Entropy of the hard-core lattice gas on a two-dimensional net with coordination 4 and 6

The infinite net has sites A, B and C in each cell (x,y). The bonds are A–B, A–B(0,−1), A–B(0,1), A–C(−1,0), B–C, B–C(0,−1), B–C(0,1) and their translates, where a bare letter means cell 0. Each site holds n = 0 or 1 particles. The Boltzmann weight has a factor (1 − nᵢnⱼ) for each bond. Z sums these weights on a box of N sites with free boundaries. Bound p = lim (ln Z)/N, the entropy per site.

Bounds are rounded outwards (lower ones down, upper ones up). Gaps and percentages come from the printed numbers.

Give the states 0, 1 independent probabilities (1, 0) on A and B; (1/2, 1/2) on C, which breaks no exclusion. No state has an entropy above p, so p ≥ 0.2310.

Order the sites by y, then x, then letter, and write the weight as a product of one factor W per site, which depends on that site and on a few earlier ones, its shield. Summing over the last site turns its W into a number R(shield), and so on backwards, so each site multiplies Z by between min R and max R. Moving a positive factor from some sites in one W to their translates in another leaves p unchanged, and can make R more even. Each site is numbered 0, and its shield 1, 2, … is the first k of its list, but always includes those before the semicolon, with which it interacts.
A: C(−1,0), B(0,−1); A(0,−1), C(0,−1), B(1,−1), B(−1,0), A(1,−1), C(1,−1), A(−1,0), B(2,−1), B(−2,0), A(2,−1)
B: A, C(0,−1), A(0,−1); B(0,−1), B(1,−1), B(−1,0), A(1,−1), C(1,−1), A(−1,0), C(−1,0), B(2,−1), B(−2,0)
C: B, B(0,−1); B(1,−1), A, A(1,−1), C(1,−1), B(−1,0), B(2,−1), A(−1,0), C(−1,0), A(2,−1), C(2,−1)
States that break an exclusion within the shield cannot occur, and are left out.

With nothing moved, only the sites that interact with site 0 matter.
A: W = (1 − n₀n₁)(1 − n₀n₂), so R(00) = 2, R(01) = R(10) = R(11) = 1.
B: W = (1 − n₀n₁)(1 − n₀n₂)(1 − n₀n₃), so R(000) = 2, and otherwise R = 1.
C: W = (1 − n₀n₁)(1 − n₀n₂), so R(00) = 2, R(01) = R(10) = R(11) = 1.
Hence 1 × 1 × 1 ≤ e^(3p) ≤ 2 × 2 × 2, and 0.000 ≤ p ≤ 0.694.

At k = 2, move factors from 2 of A to 0 of B; 1 of A to 0 of C; 1 of B to 0 of A; 3 of B to 0 of A; 2 of B to 0 of C; 1 of C to 0 of B and 2 of C to 0 of B.
A: W = (1 − n₀n₁)(1 − n₀n₂) · (4/3)^(n₁ + n₂) · (7/8)^(2n₀), so R(00) = 1 + 49/64 = 113/64, R(01) = R(10) = 4/3, R(11) = 16/9.
B: W = (1 − n₀n₁)(1 − n₀n₂)(1 − n₀n₃) · (3/4)^n₀ · (8/7)^(n₁ + n₂ + n₃) · (4/5)^(2n₀), so R(000) = 1 + 12/25 = 37/25, R(001) = R(010) = R(100) = 8/7, R(011) = R(101) = R(110) = 64/49, R(111) = 512/343.
C: W = (1 − n₀n₁)(1 − n₀n₂) · (3/4)^n₀ · (7/8)^n₀ · (5/4)^(n₁ + n₂), so R(00) = 1 + 21/32 = 53/32, R(01) = R(10) = 5/4, R(11) = 25/16.
Hence 4/3 × 8/7 × 5/4 ≤ e^(3p) ≤ 16/9 × 512/343 × 53/32, and 0.214 ≤ p ≤ 0.494.

At k = 3, move factors from 2 of A to 0 of B; 1 of A to 0 of C; 1 of C to 0 of B; 2 of C to 0 of B and 1,2 of A to 0,3 of C.
A: With the exclusion already obeyed on 2–3, W = (1 − n₀n₁)(1 − n₀n₂) · 2^(n₁ − n₁n₂ + n₂), and R = 2 always.
B: W = (1 − n₀n₁)(1 − n₀n₂)(1 − n₀n₃) · (1/2)^n₀ · (2/3)^(2n₀), so R(000) = 1 + 2/9 = 11/9, and otherwise R = 1.
C: W = (1 − n₀n₁)(1 − n₀n₂) · (1/2)^(n₀ − n₀n₃) · (3/2)^(n₁ + n₂), so R(001) = 2, R(110) = R(111) = 9/4, and otherwise R = 3/2.
Hence 2 × 1 × 3/2 ≤ e^(3p) ≤ 2 × 11/9 × 9/4, and 0.366 ≤ p ≤ 0.569.

Next, arbitrary moved factors are optimized for each side separately, the lower one by a local search. The upper bound is then the Markov entropy decomposition, which replaces the entropy per site by that of a site given its shield. Gaps are relative to Δ ≈ 0.403, the midpoint of the best bounds.
k | shield states | p ≥ | p ≤ | gap/Δ | time
2 | 16 | 0.373 | 0.482 | 27% | 0.1 s
3 | 22 | 0.373 | 0.441 | 17% | 0.1 s
4 | 29 | 0.389 | 0.410 | 5.2% | 0.1 s
5 | 53 | 0.389 | 0.409 | 5.0% | 0.2 s
6 | 91 | 0.3989 | 0.4060 | 1.8% | 0.2 s
8 | 237 | 0.4003 | 0.4045 | 1.0% | 0.3 s
10 | 593 | 0.4019 | 0.4035 | 0.40% | 0.9 s
12 | 1,645 | 0.40225 | 0.40286 | 0.15% | 7 s

Adding C(0,−1) for A, B(0,−1) for B and A for C at k = 4 divides the gap by 3.2, while adding B(1,−1) for A, B(1,−1) for B and A(1,−1) for C at k = 5 removes 4.8% of it. The Bethe approximation, 0.3965, lies 1.4% of Δ below the best lower bound. At k = 10, the upper bound is 0.694 with nothing moved, 0.4813 with one-site factors, 0.4120 with pairs, 0.4043 with triples and 0.4035 with four-site factors, as with all factors.

The local distribution that attains the k = 12 upper bound has, uncertified, ⟨nᵢ⟩ = 0.229, against 0.167 in the product state. With an added weight w^(nᵢ) for each site, the bounds on p are these.
w | product state ≥ | k = 10 ≥ | k = 10 ≤
4/5 | 0.195 | 0.35340 | 0.35420
7/8 | 0.209 | 0.3724 | 0.3735
10/11 | 0.215 | 0.3807 | 0.3819
1 | 0.231 | 0.4019 | 0.4035
11/10 | 0.247 | 0.4239 | 0.4259
8/7 | 0.253 | 0.4330 | 0.4351
5/4 | 0.270 | 0.4546 | 0.4572